Spectral gap of a quantum graph with nine vertices and 17 wires

The wires are AC, BG, CE, CF, GI of length 1; AE, AG, DH, FG, FH of length 2; AB, BC, CD, CI, DF, EH, FI of length 3. The Hamiltonian is −d²/dx², with ψ continuous and outgoing slopes that add up to zero at each vertex, so λ₁ = 0. Bound the gap λ₂. How far does it rise when two vertices are merged?

Bounds are rounded outwards (lower ones down, upper ones up). Percentages and ratios come from the printed bounds.

No single cut disconnects the graph, so rearrangement compares it with a ring of the same length 36: λ₂ ≥ π²/324 ≥ 0.0304.

From above, take ψ linear on each wire, with A = −5, B = −8, C = −1, D = 11, E = 0, F = 2, G = −6, H = 10, I = −5.

wire | ℓ | ∫ψ′² | ∫ψ | ∫ψ²
AB | 3 | 3 | −39/2 | 129
AC | 1 | 16 | −3 | 31/3
AE | 2 | 25/2 | −5 | 50/3
AG | 2 | 1/2 | −11 | 182/3
BC | 3 | 49/3 | −27/2 | 73
BG | 1 | 4 | −7 | 148/3
CD | 3 | 48 | 15 | 111
CE | 1 | 1 | −1/2 | 1/3
CF | 1 | 9 | 1/2 | 1
CI | 3 | 16/3 | −9 | 31
DF | 3 | 27 | 39/2 | 147
DH | 2 | 1/2 | 21 | 662/3
EH | 3 | 100/3 | 15 | 100
FG | 2 | 32 | −4 | 56/3
FH | 2 | 32 | 12 | 248/3
FI | 3 | 49/3 | −9/2 | 19
GI | 1 | 1 | −11/2 | 91/3
all | 36 | 1547/6 | 1/2 | 3302/3

With its mean removed, λ₂ ≤ (1547/6)/(3302/3 − (1/2)²/36) = 37128/158495 ≤ 0.2343.

On all such functions, ∫ψ′² − 0.21∫ψ² has the diagonal (1.773, 1.177, 3.16, 0.6067, 1.413, 1.897, 2.58, 0.8433, 1.177) and the off-diagonals −1.035 for ℓ = 1, −0.57 for ℓ = 2 and −0.4383 for ℓ = 3. Of its pivots 1.77, 1.07, 2.10, 0.515, 0.021, −58.1, 4.33, 0.702, 0.572, one is negative, so these functions' gap exceeds 0.21. The rest of a general ψ vanishes at the vertices, adds its energy without a cross term, and costs at least π²/9. By Cauchy–Schwarz, 1/λ₂ ≤ 1/0.21 + 9/π², so λ₂ ≥ 0.1762. Dividing the wires into equal elements, the same two arguments give:

length | nodes | lower | upper | width/upper | time
1 | 28 | 0.2080 | 0.2126 | 2.2% | 2 ms
1/2 | 64 | 0.2086 | 0.2098 | 0.57% | 4 ms
1/4 | 136 | 0.20881 | 0.20910 | 0.14% | 10 ms
1/8 | 280 | 0.208853 | 0.208924 | 0.034% | 80 ms

On a wire of length ℓ, a solution of energy k² is fixed by its end values, which allows an exact count. The number of levels below k² is Σ⌊kℓ/π⌋ plus the number of negative Gaussian pivots of the vertex matrix with diagonal Σ cot kℓ and off-diagonals −1/sin kℓ.

Here every kℓ is below π, so only the pivots count.

k | pivots, A to I | count
0.45701 | 3.78, 2.16, 4.12, 0.923, −0.799, 12.8, 7.38, 0.926, 0.00087 | 1
0.45702 | 3.78, 2.16, 4.12, 0.923, −0.800, 12.8, 7.38, 0.925, −0.00012 | 2

The count alone gives 0.2088581 ≤ λ₂ ≤ 0.2088673, and its lower bound is 6.9 times the first one.

Merging is one constraint, so the new gap lies between λ₂ and λ₃. The same count gives λ₃ ≤ 0.3692, and is repeated for eight of the 36 pairs, starting where the trial ψ differs most.

merged | trial ψ at its vertices | new λ₂ ≥ | new λ₂ ≤ | change of midpoint
B with D | −8, 11 | 0.35332 | 0.35333 | +69%
G with H | −6, 10 | 0.31858 | 0.31859 | +53%
D with E | 11, 0 | 0.24589 | 0.24590 | +18%
F with G | 2, −6 | 0.26980 | 0.26981 | +29%
E with G | 0, −6 | 0.22573 | 0.22574 | +8.1%
C with I | −1, −5 | 0.21711 | 0.21712 | +4.0%
E with F | 0, 2 | 0.20992 | 0.20994 | +0.51%
A with I | −5, −5 | 0.20895 | 0.20896 | +0.04%

Among these, the largest rise is 69%, for B with D.